A massless particle in a regularized Yukawa well in one dimension: local-energy bounds for a nonlocal operator

In the continuum in one dimension (ħ = c = 1), H = |p| + V(r), where |p| = √(−∇²), r = |x| and V = −5(e^(−r) − e^(−3r))/r. Bound the lowest level E for even parity and odd parity. Gaps are relative to the binding energy.

Bounds are rounded outwards (lower ones down, upper ones up). Gaps come from the printed numbers.

Dividing out x turns the odd sector into the radial problem in D = 3 dimensions, and the even one has D = 1. The kernel of |p| is negative off the diagonal, so Barta's inequality survives: E ≥ inf L, with L = V + (|p|ψ)/ψ, for any positive ψ. Take ψ = z^h Q(z), with z = a²/(a² + r²), h = (D + 1)/2 and a polynomial Q. Since z^h is the Poisson kernel, |p| acts on it by a derivative in a, and further derivatives give |p|z^(h+j) = z^h Tⱼ(z)/a, with T₀ = 2hz − 1 and Tⱼ₊₁ = Tⱼ + [Tⱼ/2 − (1 − z)(hTⱼ + zTⱼ′)]/(h + j). For each number of terms, a is chosen anew and linear programs choose Q, which is rounded to integers, and interval arithmetic proves each infimum. The tables show L at a few radii, the Ritz upper bound from the same functions, and the gap between the two bounds.

For even parity, D = 1, and the recursion starts with T₀ = −1 + 2z, T₁ = −1/2 − 2z + 4z², T₂ = −3/8 − 3z/4 − 3z² + 6z³ and T₃ = −5/16 − z/2 − z² − 4z³ + 8z⁴.
- a = 0.25 and Q = 1 give L = V + (−4 + 8z) ≥ −6.38, tightest at r ≈ 0.37. This ψ has ⟨|p|⟩ = 2 and ⟨V⟩ ≈ −7.6547.
- a = 0.25 and Q = 11 − z give L = V + (−42 + 96z − 16z²)/Q ≥ −6.2, tightest at r = 0.
- a = 0.2 and Q = 28 − 24z + 11z² give L = V + (−805 + 3830z − 5160z² + 2640z³)/(8Q) ≥ −5.82, tightest at r ≈ 0.13 and 0.36.
- a = 0.15 and Q = 444 − 989z + 1514z² − 1357z³ + 618z⁴ − 99z⁵ give L ≥ −5.742, tightest at r ≈ 0, 0.064, 0.16 and 0.37.
- With four terms the search removed under 15% of the error, so no bound is listed.
terms | L(0.025) | L(0.08) | L(0.15) | L(0.3) | L(0.8) | lower | upper | gap | lower bound's time
1 | −5.59 | −5.27 | −5.55 | −6.29 | −5.53 | −6.38 | −5.654 | 13% | 10 ms
2 | −5.78 | −5.37 | −5.49 | −6.08 | −5.32 | −6.2 | −5.663 | 9.5% | 0.2 s
3 | −5.49 | −5.68 | −5.80 | −5.79 | −5.04 | −5.82 | −5.666 | 2.7% | 0.3 s
6 | −5.583 | −5.719 | −5.733 | −5.717 | −5.011 | −5.742 | −5.6678 | 1.3% | 0.5 s
With up to eight terms Ritz reaches −5.6694, which leaves a gap of 1.3% of the binding energy, itself about 5.67.

For odd parity, D = 3, and the recursion starts with T₀ = −1 + 4z, T₁ = −1/4 − 2z + 6z², T₂ = −1/8 − z/2 − 3z² + 8z³ and T₃ = −5/64 − z/4 − 3z²/4 − 4z³ + 10z⁴.
- a = 0.4 and Q = 1 give L = V + (−5 + 20z)/2 ≥ −2.75, tightest at r ≈ 0.83. This ψ has ⟨|p|⟩ = 15/4 and ⟨V⟩ ≈ −5.5290.
- a = 0.4 and Q = 11 − 13z + 8z² give L = V + (−175 + 1320z − 2040z² + 1280z³)/(8Q) ≥ −2.03, tightest at r ≈ 0.35.
- a = 0.4 and Q = 50 − 69z + 31z² + 84z³ − 139z⁴ + 66z⁵ give L ≥ −1.917, tightest at r ≈ 0.22, 0.47 and ∞.
- With two or four terms the search removed under 15% of the error, so no bound is listed.
terms | L(0.08) | L(0.2) | L(0.4) | L(1) | L(2) | lower | upper | gap | lower bound's time
1 | −1.42 | −1.25 | −2.11 | −2.71 | −2.45 | −2.75 | −1.779 | 52% | 10 ms
3 | −1.19 | −1.71 | −2.02 | −1.97 | −1.84 | −2.03 | −1.869 | 8.6% | 0.3 s
6 | −1.411 | −1.912 | −1.910 | −1.856 | −1.752 | −1.917 | −1.8700 | 2.5% | 0.5 s
With up to eight terms Ritz reaches −1.8700, which leaves a gap of 2.5% of the binding energy, itself about 1.87.

The step from even parity to odd parity is between 3.75 and 3.88.